A separable force with a repulsive part

(a) An s wave u(r), with u(0) = 0, has the energy ∫u′² − g(∫Au)² + h(∫Bu)², where A = e^(−r/2), B = e^(−3r), g = 8 and h = 24. Enclose its lowest energy E₀.
(b) As in (a), with g = 36.

Bounds are rounded outwards (lower ones down, upper ones up), and the test's values are rounded towards 1. Gaps and percentages come from the rounded numbers as printed.

(a) Dropping both positive terms, E₀ ≥ −g∫A² = −8(1) = −8. To keep the kinetic energy, let [·, ·] be the form of the inverse of κ² − d²/dr², so that [e^(−ar), e^(−br)] = 1/((a + b)(a + κ)(b + κ)). By Cauchy–Schwarz, E₀ ≥ −κ² exactly when g([A, A] − [A, B]²/(1/h + [B, B])) ≤ 1.

Without the repulsion, κ = 5/2 passes, as g[A, A] = 8(1/9) = 8/9 ≤ 1. So E₀ ≥ −25/4.

At κ = 7/3, [A, A] = 36/289, [A, B] = 9/476 and [B, B] = 3/512. The test gives 8(36/289 − (9/476)²/(73/1536)) ≤ 0.937, so E₀ ≥ −49/9.

At κ = 11/5, [A, A] = 100/729, [A, B] = 50/2457 and [B, B] = 25/4056. The test gives 8(100/729 − (50/2457)²/(97/2028)) ≥ 1.028, so E₀ < −121/25.

So −5.45 ≤ E₀ ≤ −4.84, a gap of 12% of the binding energy. Numerically (uncertified) E₀ ≈ −5.013. On the same scale the lower bounds −8.00, −6.25 and −5.45 miss it by 60%, 25% and 8.7%, and the upper by 3.5%.

(b) Dropping both positive terms, E₀ ≥ −g∫A² = −36(1) = −36.

Without the repulsion, κ = 6 passes, as g[A, A] = 36(4/169) = 144/169 ≤ 1. So E₀ ≥ −36.

At κ = 11/2, [A, A] = 1/36, [A, B] = 2/357 and [B, B] = 2/867. The test gives 36(1/36 − (2/357)²/(305/6936)) ≤ 0.975, so E₀ ≥ −121/4.

At κ = 5, [A, A] = 4/121, [A, B] = 1/154 and [B, B] = 1/384. The test gives 36(4/121 − (1/154)²/(17/384)) ≥ 1.15, so E₀ < −25.

So −30.3 ≤ E₀ ≤ −25.0, a gap of 18% of the binding energy. Numerically (uncertified) E₀ ≈ −29.39. On the same scale the lower bounds −36.0, −36.0 and −30.3 miss it by 22%, 22% and 3.1%, and the upper by 15%.